Weighted cluster bounds for the Hubbard model with exchange on the orthogonal-dimer chain at n = 1

Spin-½ electrons move on an infinite one-dimensional lattice with sites A, B, C and D in each cell. Each cell's bonds, with the far end's cell offset in brackets, are of three types:
  α (sides): A–B, A–C, B–D, C–D, with t = 1, J = 1
  β (dimers): B–C, with t = 1.5, J = 2.25
  γ (dimers): D–A(1), with t = 1.5, J = 2.25
Each site has three bonds.

  H = Σ_bonds [−t T_ij + J S_i·S_j] + Σ_sites U d_i,

with T_ij = Σ_σ (c†_iσ c_jσ + h.c.), n_i = n_i↑ + n_i↓, d_i = n_i↑ n_i↓ and S_i the spin at i. Here U = 3. There is n = 1 electron per site, and e is the ground-state energy per site. How well do clusters of 2 to 8 sites bound e from below?

Bounds are rounded outwards (lower ones down, upper ones up), and levels are rounded down unless marked “about”. Unless stated otherwise, gaps and percentages come from the printed numbers.

Single bonds. Sharing each site's terms equally among its bonds writes H as a sum of two-site operators h.
  α, 4 per cell (1 = A, 2 = B): h = −T_12 + S_1·S_2 + (d_1 + d_2). With N = 0 to 4 electrons the lowest levels are 0, −1, 0.125 − 0.125√305 ≥ −2.0581, 0 and 2.
  β, 1 per cell (1 = B, 2 = C): h = −1.5 T_12 + 2.25 S_1·S_2 + (d_1 + d_2). The levels are 0, −1.5, −3.6310, −0.5 and 2.
  γ, 1 per cell (1 = D, 2 = A): the same h as β.
The minima add, so e ≥ [4 × (−2.0581) − 3.631 − 3.631]/4 = −3.8736.

Upper bounds come from trial states. Uncorrelated sites, filled at random so as to minimize just the on-site terms, have energy 0. A Hartree–Fock state with no appreciable local spins and about equal densities on equivalent sites gives e ≤ −1.38240. Matrix-product states of bond dimension 16 and 40 give e ≤ −1.72353 and −1.72446. A gap is the distance from a lower bound to −1.72446, relative to the energy 1.72446 gained over the uncorrelated sites.

Anderson's clusters. Averaging a ground state over the lattice's symmetries keeps its energy and gives equivalent terms equal means. The equivalent sites are A ~ D and B ~ C. So if a cluster operator h has the same total coefficient, for each type of term, as one cell of H − μ Σ n_i, then 4e − 4μ = ⟨h⟩, which is at least the lowest level λ of h over all sectors of particle number and Sᶻ. Each bound has its own best μ, and a cluster's means refer to a mixture of the lowest states of h with the right density. Several clusters (I, II, …) may share h, and then their λ add. In equal sharing, each of them counts once for every symmetric copy that it has per cell. The table gives the lower bound on e when each total is shared equally, and when the shares are optimized. Sites are named by position, so B1 is site B of cell 1.
row | sites | shape | bonds | largest sector | equal weights | optimized | gap | seconds
(a) | A0 B0 C0; B0 D0 A1 | triangle; path | 2α 1β; 1α 1γ | 9 | −2.22749 | −1.91968 | 11% | 0.1
(b) | B0 C0 D0 A1 | triangle, one dangling site | 2α 1β 1γ | 36 | −1.88285 | −1.86597 | 8.2% | <0.1
(c) | A0 B0 C0 D0 A1 | two triangles, one dangling site | 4α 1β 1γ | 100 | −1.80193 | −1.74910 | 1.4% | 0.1
(d) | B0 C0 D0 A1 B1 C1 | two triangles | 4α 2β 1γ | 400 | −1.76482 | −1.76482 | 2.3% | 0.1
(e) | D0 A1 B1 C1 D1 A2 | two triangles, two dangling sites | 4α 1β 2γ | 400 | −1.74502 | −1.74002 | 0.90% | 0.2
(f) | A0 B0 C0 D0 A1 B1 C1 | three triangles | 6α 2β 1γ | 1225 | −1.80320 | −1.73065 | 0.36% | 1
(g) | A0 B0 C0 D0 A1 B1 C1 D1 | four triangles | 8α 2β 1γ | 4900 | −1.81335 | −1.72917 | 0.27% | 3
With equal weights (f) and (g) each lose to some smaller cluster. Optimized, (e) with 6 sites beats every equal-weight row.

Number the sites as listed, from 1. Row (a) has bonds α 12 13, β 23 in I and α 12, γ 23 in II. Its optimized weights, at μ = 2.87, round to
  h on I = −2.99(T_12 + T_13)/2 − 1.5 T_23 + 3.85(S_1·S_2 + S_1·S_3)/2 + 2.25 S_2·S_3 + 1.6 d_1 + 6.02(d_2 + d_3)/2 − 1.87 n_1 − 5.86(n_2 + n_3)/2.
  h on II = −1.01 T_12 − 1.5 T_23 + 0.15 S_1·S_2 + 2.25 S_2·S_3 + 4.11 d_2 + 0.29 d_3 − 0.02 d_1 − 3.01 n_2 − 0.86 n_3 + 0.12 n_1.
With 0, 1, 2, … electrons the lowest levels are about 0.00, −5.62, −11.718, −11.719, −11.720, −9.42, −7.84 on I; 0.00, −3.98, −7.444, −7.440, −7.435, −5.45, −3.12 on II. The proved minima give e ≥ [−11.71956 − 7.44361 + 2.87 × 4]/4 ≥ −1.92080. A separate certificate, not shown, has less rounded coefficients, and its own minima over all particle numbers give −1.91968.

Row (c) has bonds α 12 13 24 34, β 23, γ 45. Its optimized weights, at μ = 3.61, round to
  h = −1.64(T_12 + T_13)/2 − 2.36(T_24 + T_34)/2 − 1.5 T_23 − 1.5 T_45 + 1.79(S_1·S_2 + S_1·S_3)/2 + 2.21(S_2·S_4 + S_3·S_4)/2 + 2.25 S_2·S_3 + 2.25 S_4·S_5 + 0.11 d_1 + 4.78 d_4 + 1.11 d_5 + 6(d_2 + d_3)/2 − 0.24 n_1 − 4.68 n_4 − 2.3 n_5 − 7.22(n_2 + n_3)/2.
The levels are about 0.00, −6.91, −13.77, −17.42, −21.435, −21.436, −21.438, −20.70, −20.20, −18.63, −16.88. The proved minimum gives e ≥ [−21.43794 + 3.61 × 4]/4 ≥ −1.74949. A separate certificate with less rounded coefficients gives −1.74910.

Row (e) has bonds α 23 24 35 45, β 34, γ 12 56. Its optimized weights, at μ = 3.877, round to
  h = −4(T_23 + T_24 + T_35 + T_45)/4 − 1.5 T_34 − 1.5(T_12 + T_56)/2 + 4(S_2·S_3 + S_2·S_4 + S_3·S_5 + S_4·S_5)/4 + 2.25 S_3·S_4 + 2.25(S_1·S_2 + S_5·S_6)/2 + 0.732(d_1 + d_6)/2 + 5.268(d_2 + d_5)/2 + 6(d_3 + d_4)/2 − 2.373(n_1 + n_6)/2 − 5.381(n_2 + n_5)/2 − 7.754(n_3 + n_4)/2.
The levels are about 0.00, −6.47, −13.14, −16.01, −18.48, −20.39, −22.468, −22.23, −22.467, −21.85, −21.69, −20.31, −19.02. The proved minimum gives e ≥ [−22.46809 + 3.877 × 4]/4 ≥ −1.74003. A separate certificate with less rounded coefficients gives −1.74002.

Row (g) has bonds α 12 13 24 34 56 57 68 78, β 23 67, γ 45. In its certificate, at μ = 2.81, h is the sum over rows of the coefficient times the average of the operators.
operators | equal share | mean at equal shares (uncertified) | optimized coefficient, rounded
T_ij on α bonds, total −4:
  T_12, T_13, T_68, T_78 | 1/2 | 0.36 | −1.26
  T_24, T_34, T_56, T_57 | 1/2 | 0.23 | −2.74
d_i on A and D, total 6:
  d_1, d_8 | 1/2 | 0.07 | 0.15
  d_4, d_5 | 1/2 | 0.15 | 5.85
S_i·S_j on α bonds, total 4:
  S_1·S_2, S_1·S_3, S_6·S_8, S_7·S_8 | 1/2 | −0.002 | 2.47
  S_2·S_4, S_3·S_4, S_5·S_6, S_5·S_7 | 1/2 | −0.01 | 1.53
n_i on A and D, total −5.62:
  n_1, n_8 | 1/2 | 1.07 | −0.23
  n_4, n_5 | 1/2 | 1.02 | −5.39
The terms that leave no choice add −1.5(T_23 + T_67)/2 − 1.5 T_45 + 6(d_2 + d_3 + d_6 + d_7)/4 + 2.25(S_2·S_3 + S_6·S_7)/2 + 2.25 S_4·S_5 − 5.62(n_2 + n_3 + n_6 + n_7)/4.
The levels are about 0.00, −4.59, −9.29, −11.81, −14.38, −16.20, −18.141, −18.157, −18.157, −18.129, −18.10, −17.24, −16.46, −15.57, −14.77, −12.56, −10.48. The proved minimum gives e ≥ [−18.15668 + 2.81 × 4]/4 = −1.72917. Equal weights let ⟨T_12⟩ exceed ⟨T_24⟩ by 0.13, and the optimum brings both to about 0.31.

Reweighting (g) gains 0.08418, or 95% of its gap at equal weights. By the unrounded bounds of separate runs, reweighting only d_i gives 18% of that gain, only T_ij gives 11%, only n_i gives 9% and only S_i·S_j gives 2%. Reweighting all but d_i gives 15%, all but T_ij gives 88%, all but n_i gives 64% and all but S_i·S_j gives over 99%.

The gap 0.00471 of (g) splits among the terms of H by the difference of their uncertified means:
term | coefficient per site | mean in the bound | in the best trial state | part of the gap
T_ij on α bonds | −1 | 0.30819 | 0.29053 | 0.01766
T_ij on β bonds | −0.375 | 1.53185 | 1.52981 | 0.00077
T_ij on γ bonds | −0.375 | 1.53928 | 1.54073 | −0.00054
d_i on A and D | 1.5 | 0.13827 | 0.13378 | −0.00674
d_i on B and C | 1.5 | 0.09302 | 0.09286 | −0.00024
S_i·S_j on α bonds | 1 | −0.00788 | −0.00653 | 0.00135
S_i·S_j on β bonds | 0.5625 | −0.54369 | −0.54973 | −0.00340
S_i·S_j on γ bonds | 0.5625 | −0.53783 | −0.54524 | −0.00417
These approximate parts add up to 0.00469.

Result: −1.72917 ≤ e ≤ −1.72446, a gap of 0.27%. The lower bound comes from row (g), as worked above. The best mean-field energy found, −1.38240, is too high by 0.34206 to 0.34677.